The third electron miniband of a GaAs/AlGaAs superlattice with eight layers in 27.5 nm

At zero in-plane momentum, an electron's envelope u(z) has H = −(d/dz) p (d/dz) + V, with p = (38.1/m) meV nm² for a relative mass m. These model layers repeat without end:

layer | material | d (nm) | V (meV) | m
1 | Al0.3Ga0.7As | 3 | 250 | 0.092
2 | GaAs | 5 | 0 | 0.067
3 | Al0.3Ga0.7As | 3 | 250 | 0.092
4 | GaAs | 4 | 0 | 0.067
5 | Al0.3Ga0.7As | 1.5 | 250 | 0.092
6 | GaAs | 5 | 0 | 0.067
7 | Al0.3Ga0.7As | 1 | 250 | 0.092
8 | GaAs | 5 | 0 | 0.067

Enclose miniband 3 for all Bloch vectors, in meV.

All bounds are rounded outwards (lower ones down, upper ones up). Widths, gaps and percentages come from the printed bounds.

A free (Neumann) cut lets u jump, so it can only lower the levels. A hard (Dirichlet) one forces u = 0, and can only raise them. Neither leaves any dependence on the Bloch vector. Cutting all eight interfaces leaves boxes with levels V + p(jπ/d)², from j = 0 if free and j = 1 if hard. Here p ≈ 414.13, 568.7, 414.13, 568.7, 414.13, 568.7, 414.13, 568.7 and pπ²/d² ≈ 454.1, 224.5, 454.1, 350.8, 1817, 224.5, 4087, 224.5. Rounded outwards, the free levels start 0, 0, 0, 0 and the hard ones 225, 225, 225, 351.

Cutting through the middles of layers 1, 3, 5 and 7 leaves four wells.

between layers | lowest free levels ≥ | lowest hard levels ≤
1 and 3 | 63.9, 238.1 | 90.6, 367.6
3 and 5 | 68.0 | 139.6
5 and 7 | 40.7, 232.9 | 130.3, 528.6
7 and 1 | 48.6, 235.6 | 111.9, 452.7

Sorted, these put miniband 3 in [63.9, 130.3] and miniband 4 above 68.0, which doesn't separate them.

Each level is certified by a count. A layer's solution with end values u and w gives ⟨H − E⟩ = a(u² + w²) − 2buw, where q = √(|E − V|/p), a = pq cot qd and b = pq/sin qd (hyperbolic if E < V). Adding these forms gives an exact Schur complement, a cyclic matrix in which neighbouring interfaces couple by −b (the last by +b if u is antiperiodic). So the levels below E number Σ ⌊qd/π⌋, over layers with E > V, plus that matrix's negative pivots (Wittrick–Williams).

By Floquet theory the bottom of miniband 3 is the third periodic level. At E = 84, with p and q unrounded in the later columns:

layer | E − V | q | qd | a | b
1 | −166 | 0.6331 | 1.899 | 274.21 | 80.28
2 | 84 | 0.3843 | 1.922 | −80.00 | 232.74
3 | −166 | 0.6331 | 1.899 | 274.21 | 80.28
4 | 84 | 0.3843 | 1.537 | 7.31 | 218.68
5 | −166 | 0.6331 | 0.950 | 354.49 | 238.57
6 | 84 | 0.3843 | 1.922 | −80.00 | 232.74
7 | −166 | 0.6331 | 0.633 | 468.04 | 387.71
8 | 84 | 0.3843 | 1.922 | −80.00 | 232.74

From the interface before layer 1, the diagonal is 194.21, 194.21, 194.21, 281.52, 361.80, 274.49, 388.04, 388.04 and the corner entry −232.74. These rounded entries have pivots 194, 161, −142, 327, 215, 10.4, −4836, 3.9, of the same signs as the exact ones, so the count is 0 + 2 = 2 and the bottom is above 84.

The top of miniband 3 is the third antiperiodic level. At E = 91.3:

layer | E − V | q | qd | a | b
1 | −158.7 | 0.6190 | 1.857 | 269.17 | 82.05
2 | 91.3 | 0.4007 | 2.003 | −105.23 | 250.98
3 | −158.7 | 0.6190 | 1.857 | 269.17 | 82.05
4 | 91.3 | 0.4007 | 1.603 | −7.29 | 227.97
5 | −158.7 | 0.6190 | 0.929 | 351.22 | 240.07
6 | 91.3 | 0.4007 | 2.003 | −105.23 | 250.98
7 | −158.7 | 0.6190 | 0.619 | 465.73 | 388.82
8 | 91.3 | 0.4007 | 2.003 | −105.23 | 250.98

From the interface before layer 1, the diagonal is 163.94, 163.94, 163.94, 261.88, 343.93, 245.99, 360.50, 360.50 and the corner entry 250.98. These rounded entries have pivots 164, 123, −349, 281, 159, −116, 902, −2.8, of the same signs as the exact ones, so the count is 0 + 3 = 3 and the top is below 91.3.

Bisecting on the same count gives the levels for each choice of cut:

cut at | bottom ≥ | top ≤ | excess over the last row's width | time
every interface | 0 | 225 | 3047% | –
every barrier | 63.9 | 130.3 | 829% | 0.5 s
middle of layer 1 only | 82.60 | 91.26 | 21% | 0.1 s on average
middle of layer 2 only | 75.1 | 118.1 | 501% | –
middle of layer 3 only | 81.65 | 91.24 | 34% | –
middle of layer 4 only | 82.2 | 101.8 | 174% | –
middle of layer 5 only | 80.5 | 116.2 | 399% | –
middle of layer 6 only | 75.2 | 97.3 | 209% | –
middle of layer 7 only | 75.4 | 103.4 | 292% | –
middle of layer 8 only | 81.9 | 110.1 | 294% | –
no cut | 84.09 | 91.24 | – | 0.1 s

The free cut in layer 7 loses about 8.7 at the bottom. Adding γu² just after it and subtracting γu² just before it changes nothing in the uncut crystal, but makes the bound 80.91 at γ = 290, 84.09 at γ = 570 and 82.58 at γ = 1100 meV nm. These γ are chosen from the uncut crystal's edge state, as about half, once and twice its p(du/dz)/u ≈ 573 there.

With no cut, the bottom is also at most 84.10 and the top at least 91.23, so the width lies in [7.13, 7.15]. Miniband 2 ends in [75.06, 75.07], so the gap below lies in [9.02, 9.04]. Miniband 4 starts in [118.23, 118.24], so the gap above lies in [26.99, 27.01].